Which of P, Q, G, T1 and T2 are needed: 10 electrons in 8 orbitals of pyruvic acid with its C4–O5 bond stretched to 1.70 Å

Pyruvic acid (C₃H₄O₃, SMILES CC(=O)C(=O)O, with its heavy atoms numbered from the left), with its C4–O5 bond stretched from 1.20 to 1.70 Å. Bond lengths in Å: C2–C4 1.54; C4–O6 1.32. We keep 10 electrons in 8 localized RHF/6-31G* orbitals, and freeze the other 36. Filled in the mean field: 1 = σ(C4–O5), 2 = s(O5), 3 = σ(C2–C4), 4 = p(O5), 5 = p′(O5). Empty: 6 = π*(C4–O6), 7 = σ*(C4–O5), 8 = σ*(C2–C4).

H = Σ h_pq E_pq + ½ Σ (pq|rs)(E_pq E_rs − δ_qr E_ps), where E_pq = a_p†a_q + b_p†b_q, and a and b annihilate up and down electrons. Our bounds are for this finite model, defined by these rounded integrals, with h_pq = h_qp, (pq|rs) = (qp|rs) = (rs|pq) and all others zero. Repulsion integrals under 15 were replaced by their mean field. All energies are in millihartree.
h11 = −4952, h22 = −5838, h33 = −3819, h44 = −5203, h55 = −5084, h66 = −3551, h77 = −4828, h88 = −2755, h12 = −351, h13 = −91, h14 = −1, h15 = 2, h17 = 679, h18 = 39, h23 = 17, h27 = 195, h28 = 15, h34 = 19, h35 = −2, h37 = −241, h38 = 372, h48 = 143, h56 = 483, h67 = −4, h68 = −5, h78 = 56
(11|11) = 647, (11|22) = 482, (11|33) = 388, (11|44) = 491, (11|55) = 491, (11|66) = 475, (11|77) = 597, (11|88) = 382, (22|22) = 810, (22|33) = 229, (22|44) = 733, (22|55) = 696, (22|66) = 311, (22|77) = 621, (22|88) = 226, (33|33) = 727, (33|44) = 243, (33|55) = 256, (33|66) = 468, (33|77) = 344, (33|88) = 640, (44|44) = 745, (44|55) = 641, (44|66) = 316, (44|77) = 595, (44|88) = 239, (55|55) = 678, (55|66) = 340, (55|77) = 580, (55|88) = 250, (66|66) = 549, (66|77) = 429, (66|88) = 446, (77|77) = 655, (77|88) = 339, (88|88) = 623
(12|12) = 40, (14|14) = 23, (15|15) = 29, (16|16) = 40, (17|17) = 177, (18|18) = 18, (24|24) = 143, (25|25) = 130, (26|26) = 16, (27|27) = 94, (36|36) = 34, (37|37) = 16, (38|38) = 151, (45|45) = 34, (47|47) = 29, (56|56) = 62, (57|57) = 28, (67|67) = 26, (68|68) = 26, (78|78) = 15
(11|12) = 43, (11|17) = 27, (11|18) = 16, (11|27) = −75, (11|37) = 28, (11|38) = −87, (22|13) = −16, (22|17) = −191, (22|27) = 41, (22|28) = −15, (22|37) = 42, (22|38) = −30, (22|48) = −40, (22|56) = −141, (33|13) = 19, (33|17) = 98, (33|18) = −35, (33|27) = −37, (33|37) = −33, (33|48) = 17, (33|56) = 61, (44|12) = 29, (44|17) = −165, (44|27) = −15, (44|37) = 39, (44|38) = −32, (44|48) = −38, (44|56) = −116, (55|12) = 29, (55|17) = −143, (55|27) = −18, (55|37) = 37, (55|38) = −37, (55|48) = −29, (55|56) = −120, (66|13) = 19, (66|17) = 100, (66|27) = −43, (66|38) = −106, (66|56) = 57, (66|78) = 17, (77|12) = 34, (77|17) = −80, (77|18) = 16, (77|27) = −48, (77|37) = 34, (77|38) = −72, (77|48) = −19, (77|56) = −58, (88|17) = 97, (88|18) = −26, (88|27) = −36, (88|37) = −29, (88|48) = 18, (88|56) = 56
(12|17) = −21, (12|27) = −57, (13|17) = 20, (13|38) = −16, (14|24) = 24, (14|47) = −21, (15|16) = 16, (15|25) = 25, (15|57) = −17, (15|67) = 20, (16|36) = 22, (16|67) = 28, (16|68) = −16, (17|37) = −18, (17|38) = −38, (17|48) = 20, (17|56) = 84, (24|47) = −19, (25|26) = −45, (25|57) = −17, (36|68) = −28, (38|56) = −19, (38|78) = −20

We want the energy E of the lowest singlet to within 5. In which order should the standard conditions be added, and which make others redundant? The variational 2-RDM (two-electron reduced density matrix) lower bound, or bootstrap, is a semidefinite program. Its unknowns are the one- and two-body moments (expectation values), and it minimizes ⟨H⟩ under conditions that the true state meets. The moments that it finds, the minimizer, need not be those of any state. They can be taken real, and averaged over spin rotations. They obey the sum rules ⟨N⟩ = 10, ⟨E_pq N⟩ = 10⟨E_pq⟩ and ⟨S²⟩ = 0, with ⟨b_p†a_q S₊⟩ = 0 since S₊ = Σ a_p†b_p annihilates a singlet. The usual conditions are ⟨O†O⟩ ≥ 0 for every O that removes two electrons (the P condition), adds two (Q) or moves one (G), and each splits into a singlet and a triplet block by the spin of O. We start with P alone. We leave aside doublet T2, which is by far the largest block. At each step we try several further conditions, and keep the cheapest that meets the target, or else the cheapest that gains at least two thirds as much as the best.

For orbital 1, say, α1 = a1†a1, β1 = b1†b1, α1′ = 1 − α1, n1 = E11, m1 = 2 − n1, S1 is its spin, and z1 and s1 project on zero and single occupation. A configuration lists the number of electrons in each orbital. The upper bound comes from a truncated configuration-interaction (CI) trial state, here CISDT (up to three electrons moved from 22222000), at −28475.325. Its main configurations, with their weights rounded down, are 22222000 83.5%, 22221100 6.7%, 12221110 4.8%, 02222020 1.2%, 22220200 0.97%, 12222010 0.71%. We build several such states with the help of full CI, which is affordable here, and pick one with a small error. Full CI also guides the search, by showing how much is left to gain. Numbers are computed in floating point unless they are called proved. Proved bounds are rounded outwards. Unproved energies and gains can be off by 1 in their last digit, as we round them so that they add up. Working uses the printed numbers, an expectation value given without working uses the unrounded moments, and a 0 may be a small number rounded.

Step 1. P alone gives −38566.616, which leaves a gap of 10091.291. We show a few of the moments, rounded, in units of 10⁻³. We mostly pick ones that differ a lot from the trial state's, or that a test below depends on.
moment | meaning | trial state | minimizer
m2 | holes in s(O5) | 6 | −2797
z2 | s(O5) empty | 2 | −3788
z3 | σ(C2–C4) empty | 5 | −3709
m2m3 | holes in s(O5) times holes in σ(C2–C4) | 0 | 25640
S2·S3 | spin correlation of s(O5) and σ(C2–C4) | 0 | −3388
E21 | an electron from σ(C4–O5) to s(O5) | 18 | 868
E31 | an electron from σ(C4–O5) to σ(C2–C4) | 12 | 999
Against the trial state, the minimizer changes the terms of H that move no electrons by −8960.50. Among the others, it saves most on moving an electron from σ(C4–O5) to s(O5) (−592.62), then an electron from σ(C4–O5) to σ(C2–C4) (−474.98), then an electron from σ(C4–O5) to σ*(C4–O5) (−245.65).

To find the numbered tests, we scan thousands of simple inequalities at the minimizer, and pick a few that it breaks, favouring short ones with a large estimated gain.

(1) This tests a diagonal element of G on s(O5) and σ(C2–C4), with u = b2†a3.
⟨u†u⟩ = ⟨β2′α3⟩ = ⟨β2′ − β2′α3′⟩ = −1398 − 7539 = −8937, which is impossible. The trial state gives 3.1.

(2) This tests a diagonal element of Q on s(O5), with u = a2†b2†.
⟨u†u⟩ = ⟨α2′β2′⟩ = −3788, which is impossible. The trial state gives 1.5.

Erdahl's T1 condition is ⟨O†O + OO†⟩ ≥ 0 for any sum O of products of three annihilators. The three-body terms cancel. T2 is like T1, but for products of a creator followed by two annihilators. Doublet or quartet limits O to that spin.
A condition's cost is its number of Lagrange multipliers: one for an equation or inequality, and r(r + 1)/2 for each spin block with r rows, which makes 6304 for P, Q and G. Its least eigenvalue is that of its matrix at the current minimizer, in the moments' units, with a row for each distinct product of operators. Its gain is the rise in the bound when we add it and solve again.
condition | cost | least eigenvalue | gain
singlet Q | 666 | −3990 | 6839.420
triplet Q | 406 | −1500 | 6806.923
singlet G | 2080 | −19961 | 10011.025
triplet G | 2080 | −9981 | 7332.478
doublet T1 | 14196 | −3995 | 7402.533
quartet T1 | 1596 | −1500 | 5579.887
quartet T2 | 25200 | −9981 | 9170.705
We keep triplet Q, and the gap falls to 3284.368.

Step 2.
moment | meaning | trial state | minimizer
z3 | σ(C2–C4) empty | 5 | −860
m3n8 | holes in σ(C2–C4) times electrons in σ*(C2–C4) | 21 | 320
S1·S2 | spin correlation of σ(C4–O5) and s(O5) | −1 | −1119
S3·S4 | spin correlation of σ(C2–C4) and p(O5) | 0 | −902
E71 | an electron from σ(C4–O5) to σ*(C4–O5) | −177 | −58
With K = n6 + n7 + n8 electrons excited, ⟨K(K − 1)⟩/⟨K⟩ would be 1 for double excitations alone. It is 0.74 in the trial state and 1.72 in the minimizer, whose excitations come in larger bunches.

(3) This tests a diagonal element of T1 on σ(C2–C4) and σ*(C2–C4), with u = a3b3a8, writing (u,v) for ⟨u†v + vu†⟩.
(u,u) = ⟨α3β3α8 + α3′β3′α8′⟩ = ⟨α8 + α3′β3′ − α3′α8 − β3′α8⟩ = 164 + (−860) − 57 − 103 = −856, which is impossible. The trial state gives 1.1.

(4) An orbital that is empty or doubly occupied acts as a spin ½ (Anderson's pseudospin), which adding a pair flips. W = ¼[(n3 − 1)(n8 − 1) − (E38² + E83²)] is a product of the pseudospins of σ(C2–C4) and σ*(C2–C4). It is ¼ or −¾ if neither is singly occupied, and otherwise 0. So W ≥ −¾(1 − s3).
⟨¾(1 − s3) + W⟩ = ⟨½ − ½ m3 + ¼ n8 + (3/2) z3 − ¼ m3n8 − ½ E83²⟩ = 500 − ½(121) + ¼(327) + (3/2)(−860) − ¼(320) − ½(17) ≈ −857, which is impossible. The trial state gives 566.

condition | cost | least eigenvalue | gain
singlet Q | 666 | −942 | 2697.583
singlet G | 2080 | −2505 | 3221.108
triplet G | 2080 | −1861 | 1961.896
doublet T1 | 14196 | −913 | 2762.039
quartet T1 | 1596 | −202 | 91.007
quartet T2 | 25200 | −1971 | 2876.379
The last addition has cut the gain of quartet T1 from 5579.887 to 91.007. We keep singlet Q, and the gap falls to 586.785.

Step 3.
moment | meaning | trial state | minimizer
m4 | holes in p(O5) | 3 | 784
m4n7 | holes in p(O5) times electrons in σ*(C4–O5) | 4 | 1397
n7n8 | electrons in σ*(C4–O5) times electrons in σ*(C2–C4) | 2 | 1581
S4·S8 | spin correlation of p(O5) and σ*(C2–C4) | −1 | −552
E71 | an electron from σ(C4–O5) to σ*(C4–O5) | −177 | −22
⟨K(K − 1)⟩/⟨K⟩ is 2.13, against 0.74 in the trial state.

(5) This tests the spins and occupations of p(O5), p′(O5) and σ*(C4–O5) with the T1 operators u = a4a5b7 and v = a4b5a7.
(u,u) = ⟨α4α5β7 + α4′α5′β7′⟩ = ⟨β7 + α4′α5′ − α4′β7 − α5′β7⟩ = 372 + 55 − 351 − 215 = −139, which is already impossible
(v,v) = ⟨α4β5α7 + α4′β5′α7′⟩ = ⟨α7 + α4′β5′ − α4′α7 − β5′α7⟩ = 372 + 45 − 348 − 215 = −146, which is already impossible
(u,v) = ⟨−a5†b7†b5a7⟩ = −143
For O = u + v, (O,O) = −139 + (−146) + 2(−143) = −571, which is impossible. The trial state gives 71.

(6) This tests the amplitude for moving an electron from σ(C2–C4) to σ*(C2–C4) with the T2 operators u = b7†a3b8, v = b7†b3a8 and w = b7†a8b8.
(u,u) = ⟨α3β7′β8 + α3′β7β8′⟩ = ⟨β8 + α3′β7 − α3′β8 − β7β8⟩ = 357 + 25 − 241 − 391 = −250, which is already impossible
(v,v) = ⟨β3β7′α8 + β3′β7α8′⟩ = ⟨α8 + β3′β7 − β3′α8 − β7α8⟩ = 357 + 53 − 241 − 399 = −230, which is already impossible
(w,w) = ⟨β7′α8β8 + β7α8′β8′⟩ = ⟨β7 − β7α8 − β7β8 + α8β8⟩ = 372 − 399 − 391 + 13 = −405, which is already impossible
(u,v) = ⟨−a3†b8†b3a8⟩ = −4
(u,w) = ⟨−a8†a3β7 + a8†a3β8⟩ = −291 + 2 = −289
(v,w) = ⟨b8†b3β7 − b8†b3α8⟩ = 301 − 2 = 299
For O = u − v + w, (O,O) = −250 + (−230) + (−405) − 2(−4) + 2(−289) − 2(299) = −2053, which is impossible. The trial state gives 58.

condition | cost | least eigenvalue | gain
singlet G | 2080 | −1492 | 564.630
triplet G | 2080 | −404 | 72.514
doublet T1 | 14196 | −395 | 467.304
quartet T1 | 1596 | −384 | 236.201
quartet T2 | 25200 | −691 | 452.051
The last addition has raised the gain of quartet T1 from 91.007 to 236.201. We keep singlet G, and the gap falls to 22.155.

Step 4. The unit is now 10⁻⁴.
moment | meaning | trial state | minimizer
n6 | electrons in π*(C4–O6) | 1464 | 2003
m3n6 | holes in σ(C2–C4) times electrons in π*(C4–O6) | 48 | 409
S1·S7 | spin correlation of σ(C4–O5) and σ*(C4–O5) | −418 | −533
S5·S6 | spin correlation of p′(O5) and π*(C4–O6) | −872 | −1161
E83² | a pair from σ(C2–C4) to σ*(C2–C4) | −1345 | −2120
Against the trial state, the minimizer changes the terms of H that move no electrons by +45.78. Among the others, it saves most on moving a pair from σ(C2–C4) to σ*(C2–C4) (−11.70), then a pair from σ(C4–O5) to σ*(C4–O5) (−10.31), then an electron from p′(O5) to π*(C4–O6) (−9.65).
⟨K(K − 1)⟩/⟨K⟩ is 1.19, against 0.74 in the trial state.

(7) This tests the spins and occupations of σ(C4–O5), σ*(C4–O5) and σ*(C2–C4) with the T2 operators u = b1†a1b8, v = b2†a2b8 and w = b7†a7b8.
(u,u) = ⟨α1β1′β8 + α1′β1β8′⟩ = ⟨α1′ − α1′β1′ − α1′β8 + β1′β8⟩ = 562 − 225 − 74 + 49 = 312
(v,v) = ⟨α2β2′β8 + α2′β2β8′⟩ = ⟨α2′ − α2′β2′ − α2′β8 + β2′β8⟩ = 40 − 31 − 14 + 8 = 3
(w,w) = ⟨α7β7′β8 + α7′β7β8′⟩ = ⟨β7 − α7β7 + α7β8 − β7β8⟩ = 601 − 289 + 55 − 77 = 290
(u,v) = ⟨−a1†b2†b1a2⟩ = −7
(u,w) = ⟨−a1†b7†b1a7⟩ = −355
(v,w) = ⟨−a2†b7†b2a7⟩ = −20
For O = u + v + w, (O,O) = 312 + 3 + 290 + 2(−7) + 2(−355) + 2(−20) = −159, which is impossible. The trial state gives 43.

(8) This tests the spins and occupations of σ(C2–C4), π*(C4–O6) and σ*(C2–C4) with the T1 operators u = a3a6b8 and v = b3a6a8.
(u,u) = ⟨α3α6β8 + α3′α6′β8′⟩ = ⟨α3′ − α3′α6 − α3′β8 + α6β8⟩ = 127 − 100 − 100 + 48 = −25, which is already impossible
(v,v) = ⟨β3α6α8 + β3′α6′α8′⟩ = ⟨β3′ − β3′α6 − β3′α8 + α6α8⟩ = 127 − 105 − 100 + 39 = −39, which is already impossible
(u,v) = ⟨−a3†b8†b3a8⟩ = −14
For O = u + v, (O,O) = −25 + (−39) + 2(−14) = −92, which is impossible. The trial state gives 17.

condition | cost | least eigenvalue | gain
triplet G | 2080 | −162 | 4.991
doublet T1 | 14196 | −142 | 10.684
quartet T1 | 1596 | −67 | 2.864
quartet T2 | 25200 | −201 | 12.221
We keep doublet T1, and the gap falls to 11.471.

Step 5.
moment | meaning | trial state | minimizer
n6 | electrons in π*(C4–O6) | 1464 | 1814
z2 | s(O5) empty | 15 | 28
S5·S6 | spin correlation of p′(O5) and π*(C4–O6) | −872 | −1048
E21 | an electron from σ(C4–O5) to s(O5) | 177 | 217
E71E65 | electrons from σ(C4–O5) to σ*(C4–O5) and from p′(O5) to π*(C4–O6) | −3705 | −4335
⟨K(K − 1)⟩/⟨K⟩ is 0.93, against 0.74 in the trial state.

(9) This tests the amplitude for moving an electron from σ(C4–O5) to s(O5) with the T2 operators u = b2†a1a2 and v = b1†a1a2.
(u,u) = ⟨α1α2β2′ + α1′α2′β2⟩ = ⟨β2′ + α1′α2′ − α1′β2′ − α2′β2′⟩ = 39 + 1 − 7 − 28 = 5
(v,v) = ⟨α1β1′α2 + α1′β1α2′⟩ = ⟨β1′ − α1′β1′ + α1′α2′ − β1′α2′⟩ = 546 − 180 + 1 − 7 = 360
(u,v) = ⟨−b2†b1 + b2†b1α1′ + b2†b1α2′⟩ = −108 + 28 + 12 = −68
For O = 5u + v, (O,O) = 25(5) + 360 + 10(−68) = −195, which is impossible. The trial state gives 28.3.

(10) This tests the amplitude for moving an electron from σ(C4–O5) to s(O5) with the G operators u = b2†a2 and v = b1†a2.
⟨u†u⟩ = ⟨α2β2′⟩ = ⟨β2′ − α2′β2′⟩ = 39 − 28 = 11
⟨v†v⟩ = ⟨β1′α2⟩ = ⟨β1′ − β1′α2′⟩ = 546 − 7 = 539
⟨u†v⟩ = ⟨−b2†b1 + b2†b1α2′⟩ = −108 + 12 = −96
For O = 5u + v, ⟨O†O⟩ = 25(11) + 539 + 10(−96) = −146, which is impossible. The trial state gives 39.

condition | cost | least eigenvalue | gain
triplet G | 2080 | −18 | 0.982
quartet T1 | 1596 | −15 | 0.478
quartet T2 | 25200 | −26 | 2.034
We keep quartet T2, and the gap falls to 9.437.

We stop here, at our limit of five steps.

The bound falls short of the target.

T2′ extends T2 by letting each of its two squares add its own single annihilators, on any of the same orbitals, to O.
We are left with singlet P, triplet P, triplet Q, singlet Q, singlet G, doublet T1 and quartet T2, which cost 43620 and leave 9.437. For comparison, P, Q and G leave 17.164, and all nine blocks leave 9.291. Adding all of T2′ to those, at a cost of 164856, would leave 5.189.

For the conditions that we kept, the Lagrange multipliers write H as a constant plus terms with nonnegative expectation values (a sum-of-squares certificate, too long to print). Rounding them and the trial state, checking in exact arithmetic and rounding the result outwards proves −28484.763 ≤ E ≤ −28475.324.
Evaluating the certificate in the trial state shows where the remaining gap is, rounded so as to add up: 0.506 in singlet P, 0.108 in triplet Q, 0.932 in singlet Q, 6.002 in singlet G, 0.652 in doublet T1 and 1.237 in quartet T2. The other condition has under 0.001. Full CI gives −28478.712, so 3.387 of the gap is the trial state's own error.